Sharing out the kinetic energy in H₇⁶⁺ as a piece of the face-centred cubic lattice

Nuclei 1–7, each of charge 1, are fixed at (0,2,0), (1,0,1), (1,1,0), (1,1,2), (2,1,1), (2,2,2) and (3,2,1), in units of 0.8/√2. An electron in ℝ³, at distances r₁, …, r₇ from them, has H = −½Δ − 1/r₁ − … − 1/r₇ in atomic units. How well do fragments of fewer than 7 nuclei bound its ground energy E from below?

Bounds are rounded outwards (lower ones down, upper ones up). Gaps, and the percentages of them closed, come from the printed bounds.

The point group is C₁, and no two sites are equivalent. The distances are
site | to 1 | to 2 | to 3 | to 4 | to 5 | to 6 | to 7
1 | 0 | 1.39 | 0.8 | 1.39 | 1.39 | 1.6 | 1.79
2 | 1.39 | 0 | 0.8 | 0.8 | 0.8 | 1.39 | 1.6
3 | 0.8 | 0.8 | 0 | 1.13 | 0.8 | 1.39 | 1.39
4 | 1.39 | 0.8 | 1.13 | 0 | 0.8 | 0.8 | 1.39
5 | 1.39 | 0.8 | 0.8 | 0.8 | 0 | 0.8 | 0.8
6 | 1.6 | 1.39 | 1.39 | 0.8 | 0.8 | 0 | 0.8
7 | 1.79 | 1.6 | 1.39 | 1.39 | 0.8 | 0.8 | 0

If H is an average of Hamiltonians with charges on fewer sites, E is at least the average of their ground energies, since H's ground state is a trial state for each of these fragments. Single atoms do best with charge 7 each and the weights 1/7, 1/7, 1/7, 1/7, 1/7, 1/7 and 1/7, which gives E ≥ −24.5. For more sites, a search with linear programs picks weights, and charges in steps of 0.5. Beyond pairs it skips some sets of sites, favouring the most spread out. Pairs are certified in spheroidal coordinates, larger fragments by Birman–Schwinger.

With nearest-neighbour pairs:
−½Δ − 3.5/r₁ − 3.5/r₃ (sites 0.8 apart) ≥ −11.54, weight 2/7
−½Δ − 3.5/r₂ − 3.5/r₄ (sites 0.8 apart) ≥ −11.54, weight 2/7
−½Δ − 3.5/r₅ − 3.5/r₆ (sites 0.8 apart) ≥ −11.54, weight 1/7
−½Δ − 3.5/r₅ − 3.5/r₇ (sites 0.8 apart) ≥ −11.54, weight 1/7
−½Δ − 3.5/r₆ − 3.5/r₇ (sites 0.8 apart) ≥ −11.54, weight 1/7
The charges add up: (2/7)(3.5) = 1 on {1}; (2/7)(3.5) = 1 on {2}; (2/7)(3.5) = 1 on {3}; (2/7)(3.5) = 1 on {4}; (1/7)(3.5) + (1/7)(3.5) = 1 on {5}; (1/7)(3.5) + (1/7)(3.5) = 1 on {6}; (1/7)(3.5) + (1/7)(3.5) = 1 on {7}. So E ≥ −(2/7)(11.54) − (2/7)(11.54) − (1/7)(11.54) − (1/7)(11.54) − (1/7)(11.54) ≥ −11.54.

With all pairs:
−½Δ − 3.5/r₁ − 3.5/r₅ (sites 1.39 apart) ≥ −8.99, weight 2/7
−½Δ − 3.5/r₂ − 3.5/r₆ (sites 1.39 apart) ≥ −8.99, weight 1/7
−½Δ − 3.5/r₂ − 3.5/r₇ (sites 1.6 apart) ≥ −8.51, weight 1/7
−½Δ − 3.5/r₃ − 3.5/r₄ (sites 1.13 apart) ≥ −9.80, weight 1/7
−½Δ − 3.5/r₃ − 3.5/r₆ (sites 1.39 apart) ≥ −8.99, weight 1/7
−½Δ − 3.5/r₄ − 3.5/r₇ (sites 1.39 apart) ≥ −8.99, weight 1/7
The charges add up: (2/7)(3.5) = 1 on {1}; (1/7)(3.5) + (1/7)(3.5) = 1 on {2}; (1/7)(3.5) + (1/7)(3.5) = 1 on {3}; (1/7)(3.5) + (1/7)(3.5) = 1 on {4}; (2/7)(3.5) = 1 on {5}; (1/7)(3.5) + (1/7)(3.5) = 1 on {6}; (1/7)(3.5) + (1/7)(3.5) = 1 on {7}. So E ≥ −(2/7)(8.99) − (1/7)(8.99) − (1/7)(8.51) − (1/7)(9.80) − (1/7)(8.99) − (1/7)(8.99) ≥ −9.04.

With triples:
−½Δ − 1/r₁ − 2/r₂ − 2.5/r₅ (sites 1.39, 1.39, 0.8 apart) ≥ −6.68, weight 3/25
−½Δ − 1.5/r₁ − 2/r₂ − 2.5/r₅ ≥ −7.07, weight 2/25
−½Δ − 1.5/r₁ − 2.5/r₂ − 2.5/r₆ (sites 1.39, 1.6, 1.39 apart) ≥ −6.43, weight 6/25
−½Δ − 2/r₁ − 2.5/r₅ − 2/r₆ (sites 1.39, 1.6, 0.8 apart) ≥ −7.38, weight 1/5
−½Δ − 2.5/r₃ − 2.5/r₄ − 2.5/r₇ (sites 1.13, 1.39, 1.39 apart) ≥ −7.93, weight 4/25
−½Δ − 3/r₃ − 3/r₄ − 3/r₇ ≥ −10.16, weight 1/5
The charges add up: (3/25)(1) + (2/25)(1.5) + (6/25)(1.5) + (1/5)(2) = 1 on {1}; (3/25)(2) + (2/25)(2) + (6/25)(2.5) = 1 on {2}; (4/25)(2.5) + (1/5)(3) = 1 on {3}; (4/25)(2.5) + (1/5)(3) = 1 on {4}; (3/25)(2.5) + (2/25)(2.5) + (1/5)(2.5) = 1 on {5}; (6/25)(2.5) + (1/5)(2) = 1 on {6}; (4/25)(2.5) + (1/5)(3) = 1 on {7}. So E ≥ −(3/25)(6.68) − (2/25)(7.07) − (6/25)(6.43) − (1/5)(7.38) − (4/25)(7.93) − (1/5)(10.16) ≥ −7.69.

With quadruples:
−½Δ − 1.5/r₁ − 1.5/r₂ − 1.5/r₅ − 1.5/r₆ (sites 1.39, 1.39, 1.6, 0.8, 1.39, 0.8 apart) ≥ −5.86, weight 2/5
−½Δ − 2/r₁ − 2/r₂ − 2/r₅ − 2/r₆ ≥ −8.63, weight 1/5
−½Δ − 2.5/r₃ − 2.5/r₄ − 2.5/r₇ (sites 1.13, 1.39, 1.39 apart) ≥ −7.93, weight 2/5
The charges add up: (2/5)(1.5) + (1/5)(2) = 1 on {1}; (2/5)(1.5) + (1/5)(2) = 1 on {2}; (2/5)(2.5) = 1 on {3}; (2/5)(2.5) = 1 on {4}; (2/5)(1.5) + (1/5)(2) = 1 on {5}; (2/5)(1.5) + (1/5)(2) = 1 on {6}; (2/5)(2.5) = 1 on {7}. So E ≥ −(2/5)(5.86) − (1/5)(8.63) − (2/5)(7.93) ≥ −7.25.

All 7 nuclei together, with 7 Sturmian shells each, give −6.876 ≤ E ≤ −6.863 in 1.0 s. Gaps are measured from −6.863.
fragments | site sets tried | lower | gap/(−E) | previous gap closed | added time
atoms | 7 | −24.5 | 257% | – | –
nearest-neighbour pairs | 10 | −11.54 | 68% | 73% | 0.1 s
all pairs | 21 | −9.04 | 32% | 53% | 0.3 s
triples | 12 | −7.69 | 12% | 62% | 16 s
quadruples | 9 | −7.25 | 5.6% | 53% | 31 s

By weight, the chosen pairs are 1.38 apart, against 1.14 over all 21 pairs. Searching again without one pair takes −9.04 to −9.52 for {1,5}, −9.22 for {2,6}, −9.22 for {3,4}, −9.22 for {4,7}, −9.11 for {2,7} and −9.11 for {3,6}. The pair bound lets each fragment choose its own state, with these uncertified moments:
state | ⟨−½Δ⟩ | ⟨1/r⟩ at 1 | ⟨1/r⟩ at 2 | ⟨1/r⟩ at 3 | ⟨1/r⟩ at 4 | ⟨1/r⟩ at 5 | ⟨1/r⟩ at 6 | ⟨1/r⟩ at 7
{1,5}, charges 3.5, 3.5 | 5.39 | 2.05 | – | – | – | 2.05 | – | –
{2,6}, charges 3.5, 3.5 | 5.39 | – | 2.05 | – | – | – | 2.05 | –
{2,7}, charges 3.5, 3.5 | 5.53 | – | 2.01 | – | – | – | – | 2.01
{3,4}, charges 3.5, 3.5 | 5.37 | – | – | 2.17 | 2.17 | – | – | –
{3,6}, charges 3.5, 3.5 | 5.39 | – | – | 2.05 | – | – | 2.05 | –
{4,7}, charges 3.5, 3.5 | 5.39 | – | – | – | 2.05 | – | – | 2.05
all 7 | 2.0 | 0.859 | 1.30 | 1.32 | 1.40 | 1.72 | 1.24 | 1.02
On average they pay 5.41 of kinetic energy for 14.5 of attraction, where the real state pays 2.0 for 8.9.

The nuclei repel by at least 20.24, so the −11.54 from nearest-neighbour pairs, unlike the atoms' bound, puts this geometry above −0.5, the energy of hydrogen and 6 distant bare nuclei.